Quantum Max Cut on a graph with 9 vertices and 16 edges

On 9 qubits, hᵢⱼ = (1 − SWAPᵢⱼ)/2 projects on a singlet. Bound the top eigenvalue λ of Σ hᵢⱼ over the 16 edges 1–2, 1–3, 1–5, 2–3, 2–4, 3–4, 3–6, 4–5, 4–7, 5–6, 5–8, 6–7, 6–9, 7–8, 7–9, 8–9.

Bounds are rounded outwards (lower ones down, upper ones up). Percentages come from the printed bounds, and the share of λ that the matching achieves is rounded down.

Any state's score bounds λ from below. A maximum cut, {1,4,6,8} | {2,3,5,7,9}, misses 2–3, 7–9, and scores 14/2 as a product state. Singlets on the matching 1–3, 4–7, 5–8, 6–9 leave 1/4 on the other edges, and score 4 + 12/4 = 7.

From above, a star of d edges has Σh ≤ (d+1)/2, so the positive parts of 2⟨h⟩ − 1 form a fractional matching. Its dual, yᵢ + yⱼ ≥ 1 with y = 1/2 on every vertex, gives λ ≤ (16 + 4.5)/2 = 10.25.

Squares of Hermitian operators are nonnegative, and expand by h² = h and {hᵢⱼ, hᵢₖ} = (hᵢⱼ + hᵢₖ − hⱼₖ)/2. Images are under (1 8)(2 9)(3 7)(4 6).
  (2 − (h₁₂ + h₁₃ + h₁₅))² = 4 − 2(h₁₂ + h₁₃ + h₁₅) − 0.5(h₂₃ + h₂₅ + h₃₅), weight 39, 2 images
  (7 − 3(h₂₄ + h₃₄ + h₄₇) − 2h₄₅)² = 49 − 21(h₂₄ + h₃₄ + h₄₇) − 15h₄₅ − 4.5(h₂₃ + h₂₇ + h₃₇) − 3(h₂₅ + h₃₅ + h₅₇), weight 4, 2 images
  (9 − 4(h₂₄ + h₃₄ + h₄₇) − 2h₄₅)² = 81 − 36(h₂₄ + h₃₄ + h₄₇) − 20h₄₅ − 8(h₂₃ + h₂₇ + h₃₇) − 4(h₂₅ + h₃₅ + h₅₇), weight 5, 2 images
  (4 − 2(h₁₅ + h₅₈) − (h₄₅ + h₅₆))² = 16 − 8(h₁₅ + h₅₈) − 4.5(h₄₅ + h₅₆) − (h₁₄ + h₁₆ + h₄₈ + h₆₈) − 2h₁₈ − 0.5h₄₆, weight 23
  (3 − 2(h₁₂ + h₁₃ + h₂₃))² = 9 − 6(h₁₂ + h₁₃ + h₂₃), weight 31, 2 images
The weighted sum is ≥ 0, with constant 2×39×4 + 2×4×49 + 2×5×81 + 23×16 + 2×31×9 = 2440. Dropping non-edges, each coefficient of −h should reach 264:
  1–2, 8–9: 39×2 + 31×6 = 264
  1–3, 7–8: 39×2 + 31×6 = 264
  1–5, 5–8: 39×2 + 23×8 = 262, short by 2 each
  2–3, 7–9: 39×0.5 + 4×4.5 + 5×8 + 31×6 = 263.5, short by 0.5 each
  2–4, 6–9: 4×21 + 5×36 = 264
  3–4, 6–7: 4×21 + 5×36 = 264
  3–6, 4–7: 4×21 + 5×36 = 264
  4–5, 5–6: 4×15 + 5×20 + 23×4.5 = 263.5, short by 0.5 each
Since h ≤ 1, λ ≤ (2440 + 6)/264 < 9.2652.

Diagonalization certifies 8.84003 ≤ λ ≤ 8.84004. Measured from the lower end, the stars are 16% off and these squares 4.8%. At level k of a hierarchy, a semidefinite program finds the best sum of squares of degree-k polynomials in Paulis or swaps:
  Pauli level 1 (20 moments): λ ≤ 13.0001, 47% off
  swap level 1 (218 moments): λ ≤ 8.9242, 0.95% off
  Pauli level 2 (218 moments, 0.1 s): λ ≤ 8.8697, 0.34% off
  swap level 1 plus products of two edges (795 moments, 1 s): λ ≤ 8.84004, <0.001% off

Uncertified ⟨h⟩ at swap level 1 (in brackets, the top eigenstate), for one edge of each symmetry class: 0.66 (0.72) on 1–2, 0.62 (0.63) on 1–3, 0.64 (0.59) on 1–5, 0.11 (0.02) on 2–3, 0.61 (0.62) on 2–4, 0.60 (0.61) on 3–4, 0.65 (0.63) on 3–6, 0.56 (0.59) on 4–5. The relaxation puts 12.075 on the 36 pairs within {1…9}, where a total spin ≥ 1/2 allows (9 − 1)(9 + 3)/8 = 12. That constraint alone gives 8.9082, closing 19% of the gap.

Total spin 9/2 scores 0. For each lower total spin S, the top eigenvalue, and its bound from swap level 1 with ⟨hS²⟩ = S(S+1)⟨h⟩ imposed:
  S = 7/2, irrep [8,1], dimension 9 − 1 = 8: x/2 ≈ 3.440, where x³ − 15x² + 72x − 111 = 0; bound 3.440
  S = 5/2, irrep [7,2], dimension 36 − 9 = 27: 6.012; bound 6.093
  S = 3/2, irrep [6,3], dimension 84 − 36 = 48: 7.775; bound 7.903
  S = 1/2, irrep [5,4], dimension 126 − 84 = 42: 8.840; bound 8.906
Only S = 1/2 has a bound reaching λ.

By the printed squares alone, the matching achieves 7/9.2652 ≥ 75.5% of λ.